Is there a gap in a weighted Motzkin chain?

Each site of an infinite chain has the states |0⟩, |u⟩, |d⟩, and H = Σhᵢ, where hᵢ acts on 2 consecutive sites as P₁ + P₂ + P₃ + P₄, with orthogonal projectors on
P₁: |0u⟩ − 2|u0⟩
P₂: |d0⟩ − 3|0d⟩
P₃: |00⟩ − 4|ud⟩
P₄: |du⟩
Bound Δ, the infimum of the positive spectrum over all finite defects and domain walls between zero-energy states.

All bounds are rounded outwards (lower ones down, upper ones up). The percentage width comes from the printed bounds, as does the percentage after “at least”, which is rounded down.

The moves conserve the count N(u) − N(d). Up to period 3, the repeating patterns on which no term acts are u and d.

Upper bounds. H maps a finite defect in such patterns only to other shapes and positions of it, and any positive level among these is at least Δ (z is the Bloch phase per step, tried at ±1). A search of hundreds of defects for low levels gave these examples:
- …ddd uuu… cannot move. On it H = 1.
- …ddd 0 ddd… only hops, in steps of 1. On it 10H = 10 − 3z − 3z⁻¹. At z = 1 this is 2/5.
- …uuu 0 uuu… only hops, in steps of 1. On it 5H = 5 − 2z − 2z⁻¹. At z = 1 this is 1/5.
- …ddd 0d0uu0 uuu… reaches more than 1000 shapes. Keeping 3, 10, 40, 200, 1000 of them, always adding the narrowest neighbour (widths up to 6, 6, 6, 8, 12), and minimizing ⟨H²⟩/⟨H⟩, which ignores zero modes, gives Δ ≤ 1.41, 0.525, 0.198, 0.0662, 0.0627.

On 3 sites, h₁+h₂ splits the strings on which it acts into connected classes:
000 0ud u0d ud0: [[20,−40,0,−40], [−40,194,−68,0], [0,−68,289,−51], [−40,0,−51,177]]/170, characteristic polynomial 7225x⁴ − 28900x³ + 36083x² − 14366x + 8, eigenvalues 0.000558, 0.917, 1.08, 2.00
00u 0u0 u00 uud udu: [[22,−34,0,0,−20], [−34,85,−34,0,0], [0,−34,73,−20,0], [0,0,−20,80,0], [−20,0,0,0,165]]/85, characteristic polynomial (x − 1)(7225x⁴ − 28900x³ + 34969x² − 12138x + 256), eigenvalues 0.0225, 0.548, 1, 1.45, …
00d 0d0 udd d00 dud: [[163,−51,−40,0,0], [−51,170,0,−51,0], [−40,0,160,0,0], [0,−51,0,27,−40], [0,0,0,−40,330]]/170, eigenvalues 0.0265, 0.623, 1, 1.38, …
0uu u0u uu0: [[1,−2,0], [−2,5,−2], [0,−2,4]]/5, eigenvalues 0, 3/5, 7/5
0du d0u du0: [[19,−3,0], [−3,3,−4], [0,−4,18]]/10, characteristic polynomial (x − 2)(25x² − 50x + 7), eigenvalues (5 − 3√2)/5, (5 + 3√2)/5, 2
0dd d0d dd0: [[9,−3,0], [−3,10,−3], [0,−3,1]]/10, eigenvalues 0, 7/10, 13/10
duu (and 1 more with this spectrum): 1

Lower bounds. Let εₘ be the least nonzero level of m consecutive terms with open ends. Terms more than 1 apart commute, so their products are ≥ 0, and ‖h‖ ≤ 1. Squaring the block and adding its translates, as Knabe did, then gives Δ ≥ (mεₘ − 1)/(m − 1), which no length below makes positive. More flexibly, a semidefinite program makes Σᵢⱼhᵢhⱼ/(m − |i − j|) − γΣhᵢ/m + Y⊗1 − 1⊗Y ≥ 0 on the block, where Y acts on the excited states of m − 1 terms, within each class of strings that they connect. Over all translates Y cancels and only distant products are missing, so H² ≥ γH and Δ ≥ γ.
m | largest matrix | εₘ ≥ | in the class of | unknowns in Y | γ | seconds
2 | 5 | 0.000557 | 000 | 4 | fails (≈ −0.95) | 0.02
3 | 12 | 0.00325 | 0000 | 54 | fails (≈ −0.044) | 0.03
4 | 30 | 0.00630 | 00000 | 371 | 0.0110 | 0.1
5 | 76 | 0.00929 | 000000 | 2625 | 0.0242 | 5
6 | 196 | 0.0122 | 0000000 | – | not run | 0.2

What mattered at m = 4. Each version of that inequality is limited by a worst block state (uncertified), whose products at distance 0, 1, … add up to about the best γ, in units of its energy. With Y = 0 it has 46, 50, 4, <1% of its energy on successive terms, whereas Y forces equal shares.
version | % of its energy in the leading parts of h | products by distance | γ
Y = 0 | P₃: 50, P₄: 49, P₁: 1 | 1.000, −1.304, ≈0, ≈0 | none
no products beyond distance 1 | P₄: 39, P₃: 36, P₁: 15, P₂: 10 | 1.000, −1.323 | none
full | P₄: 47, P₃: 30, P₁: 17, P₂: 6 | 1.0000, −1.2155, 0.2146, 0.0120 | 0.0110

So 0.0242 ≤ Δ ≤ 0.0627, a width of 61% of the upper bound. The level ε₆ ≤ 0.0123, with 5, 19, 25, 25, 20, 6% of its energy on successive terms, lies at least 49% below Δ: the ends put it inside the bulk gap.